Free energy of the four-state Potts model with couplings of both signs on the simple cubic lattice with two types of bond

The infinite simple cubic lattice has a site at each integer (x,y,z). Sites that differ by (1,0,0) or (0,1,0) share a bond of type 1, and those that differ by (0,0,1) share a bond of type 2. Each site has one of the colours a, b, c, d, and δᵢⱼ is 1 for equal colours and 0 otherwise. The Boltzmann weight has a factor (2/3)^δᵢⱼ for each bond of type 1 and (3/2)^δᵢⱼ for each bond of type 2. Z sums these weights on a box of N sites with free boundaries. Bound p = lim (ln Z)/N, which is −βf per site.

Bounds are rounded outwards (lower ones down, upper ones up). Gaps and percentages come from the printed numbers.

The best product state found is uniform. By Gibbs–Bogoliubov, p is at least any state's entropy plus its mean log weight, here ln 4 + (1/2) ln(2/3) + (1/4) ln(3/2), so p ≥ 1.2849.

Order the sites by z, then y, then x, and write the weight as a product of one factor W per site, which depends on that site and on a few earlier ones, its shield. Summing over the last site turns its W into a number R(shield), and so on backwards, so each site multiplies Z by between min R and max R. Moving a positive factor from some sites in one W to their translates in another leaves p unchanged, and can make R more even. Site 0 is the origin, and its shield is the first k of 1, 2, … = (−1,0,0), (0,−1,0), (0,0,−1), (1,−1,0), (0,1,−1), (1,0,−1), (1,1,−1), (2,−1,0), (0,2,−1). Shield states are listed up to permuting the colours.

With nothing moved, only the sites that interact with site 0 matter.
W = (2/3)^(δ₀₁ + δ₀₂ − δ₀₃), so R(aaa) = R(aba) = R(abb) = 2/3 + 3 = 11/3, R(aab) = 4/9 + 3/2 + 2 = 71/18, R(abc) = 2×2/3 + 3/2 + 1 = 23/6.
Hence 11/3 ≤ e^p ≤ 71/18, and 1.299 ≤ p ≤ 1.373.

At k = 5, move factors from 1,2 to 0,4 and 2,3 to 0,5.
W = (2/3)^(δ₀₁ + δ₀₂ − δ₀₃) · (24/23)^(δ₀₄ − δ₀₅ − δ₁₂ + δ₂₃). The 51 sums run from R(aaaab) = 0.696 + 0.958 + 2 = 3.654 to R(abcca) = 0.639 + 0.667 + 1.565 + 1 = 3.871.
Hence, rounding outwards, 3.653 ≤ e^p ≤ 3.871, and 1.295 ≤ p ≤ 1.354.

Next, arbitrary moved factors are optimized for each side separately, the lower one by a local search. The upper bound is then the Markov entropy decomposition, which replaces the entropy per site by that of a site given its shield. Gaps are relative to Δ = p − 1.2849, the gain over uniformly random states, which is 0.0475 at the midpoint of the best bounds.
k | shield states | p ≥ | p ≤ | gap/Δ | time
3 | 5 | 1.299 | 1.373 | 156% | 0.06 s
4 | 15 | 1.299 | 1.354 | 116% | 0.08 s
5 | 51 | 1.299 | 1.348 | 103% | 0.09 s
6 | 187 | 1.325 | 1.341 | 34% | 0.1 s
7 | 715 | 1.326 | 1.340 | 29% | 0.6 s
8 | 2,795 | 1.327 | 1.340 | 27% | 2 s
9 | 11,051 | 1.3280 | 1.3368 | 19% | 12 s

Adding (1,0,−1) at k = 6 divides the gap by 3.1, while adding (2,−1,0) at k = 8 removes 7.1% of it. The Bethe approximation, 1.3301, is not excluded by the bounds. At k = 6, the upper bound is 1.373 with nothing moved, no better with one-site factors, 1.343 with pairs and 1.341 with triples, as with all factors.

The local distribution that attains the k = 9 upper bound has, uncertified, ⟨δᵢⱼ⟩ = 0.166 on type 1 and ⟨δᵢⱼ⟩ = 0.352 on type 2, against 0.250 and 0.250 in the product state. With the weight (3/2)^(δᵢⱼ) changed to w^(δᵢⱼ), the bounds on p are these.
w | product state ≥ | k = 6 ≥ | k = 6 ≤
8/7 | 1.216 | 1.2444 | 1.2510
5/4 | 1.239 | 1.2694 | 1.2784
4/3 | 1.255 | 1.288 | 1.300
3/2 | 1.284 | 1.325 | 1.341
5/3 | 1.311 | 1.360 | 1.380
2 | 1.356 | 1.427 | 1.455
3 | 1.458 | 1.606 | 1.654